Shooting with a truncated series for a Coulomb-plus-linear potential in three dimensions

(a) A particle in three dimensions has H = −∇² + V with V = 9r − 4/r (ħ²/2m = 1). E₀ is its lowest energy. Enclose E₀ with a few terms of a Taylor series.
(b) E₀ is its lowest energy with angular momentum ℓ = 1. The rest is as in (a).

(a) The ground state has no node, so work among radial states. Here ∇²ψ = ψ″ + 2ψ′/r, with weight r².

Solve (H − E)Pφ = 0 by a series P = Σcₙrⁿ with c₀ = 1, and cut it off, leaving (H − E)Pφ = Rφ. If P > 0 and R ≥ 0, Barta's inequality gives E₀ ≥ E. If R ≤ 0 up to a first zero of P, then Pφ cut off there is a trial state, and E₀ ≤ E.

With E = 0 and φ = e^(−2r), n(n + 1)cₙ = (4n − 4)cₙ₋₁ − 4cₙ₋₂ + 9cₙ₋₃. So c₁ = 0/2 = 0, c₂ = (−4)/6 = −2/3 and c₃ = (−16/3 + 9)/12 = 11/36. Stopping there,
  P = 11r³/36 − 2r²/3 + 1 = (r − 3/2)²(11r/36 + 1/4) + r/16 + 7/16 > 0
  R = 11r⁴/4 − 65r³/9 + 19r²/3 = (11/4)r²(r − 130/99)² + 1418r²/891 ≥ 0
so E₀ ≥ 0.

With E = 1 and φ = e^(−5r/2), n(n + 1)cₙ = (5n − 4)cₙ₋₁ − (29/4)cₙ₋₂ + 9cₙ₋₃. So c₁ = 1/2, c₂ = (3 − 29/4)/6 = −17/24, c₃ = (−187/24 − 29/8 + 9)/12 = −29/144 and c₄ = (−29/9 + 493/96 + 9/2)/20 = 1847/5760. Stopping there,
  P = 1847r⁴/5760 − 29r³/144 − 17r²/24 + r/2 + 1 = (r − 3/2)²(1847r²/5760 + 4381r/5760 + 4/9) + 9389r²/23040 + 937r/7680 > 0
  R = 1847r⁵/640 − 95323r⁴/23040 + 10477r³/5760 = (1847/640)r³(r − 3/4)² + 883r⁴/4608 + 3605r³/18432 ≥ 0
so E₀ ≥ 1.

With E = 8/5 and φ = e^(−7r/2), n(n + 1)cₙ = (7n − 4)cₙ₋₁ − (277/20)cₙ₋₂ + 9cₙ₋₃. So c₁ = 3/2, c₂ = (15 − 277/20)/6 = 23/120 and c₃ = (391/120 − 831/40 + 9)/12 = −511/720. Stopping there,
  P(2) = 1 + 3 + 23/30 − 511/90 < 0
  −R = 511r⁴/80 − 166387r³/14400 + 14851r²/2400 = (511/80)r²(r − 7/8)² + r²(99647/76800 − 2711r/7200) ≥ 0 up to r = 2
so E₀ ≤ 8/5 = 1.6.

So 1.00 ≤ E₀ ≤ 1.60, a gap of 7.7% of the kinetic energy (7.83). Numerically (uncertified) E₀ ≈ 1.292. On the same scale the lower bounds 0.00 and 1.00 miss it by 17% and 3.7%, and the upper by 3.9%.

(b) Writing ψ = rYf(r), with Y a spherical harmonic, makes f a radial function in 5 dimensions, with ∇²f = f″ + 4f′/r and weight r⁴.

With E = 9 and φ = e^(−3r), n(n + 3)cₙ = (6n + 2)cₙ₋₁ − 18cₙ₋₂ + 9cₙ₋₃. So c₁ = 8/4 = 2, c₂ = (28 − 18)/10 = 1, c₃ = (20 − 36 + 9)/18 = −7/18, c₄ = (−91/9 − 18 + 18)/28 = −13/36 and c₅ = (−104/9 + 7 + 9)/40 = 1/9. Stopping there,
  P = r⁵/9 − 13r⁴/36 − 7r³/18 + r² + 2r + 1 = (r − 3)²(r³/9 + 8r²/27 + 8r/27 + 1/9) + r⁴/108 + 5r³/54 > 0
  R = r⁶ − 21r⁵/4 + 65r⁴/9 = r⁴(r − 21/8)² + 191r⁴/576 ≥ 0
so E₀ ≥ 9.

With E = 11 and φ = e^(−3r), n(n + 3)cₙ = (6n + 2)cₙ₋₁ − 20cₙ₋₂ + 9cₙ₋₃. So c₁ = 8/4 = 2, c₂ = (28 − 20)/10 = 4/5 and c₃ = (16 − 40 + 9)/18 = −5/6. Stopping there,
  P(3) = 1 + 6 + 36/5 − 45/2 < 0
  −R = 15r⁴/2 − 358r³/15 + 59r²/3 = (15/2)r²(r − 8/5)² + 2r³/15 + 7r²/15 ≥ 0 up to r = 3
so E₀ ≤ 11.

So 9.00 ≤ E₀ ≤ 11.00, a gap of 30% of the kinetic energy (6.69). Numerically (uncertified) E₀ ≈ 9.888. On the same scale the lower bound misses it by 13%, and the upper by 17%.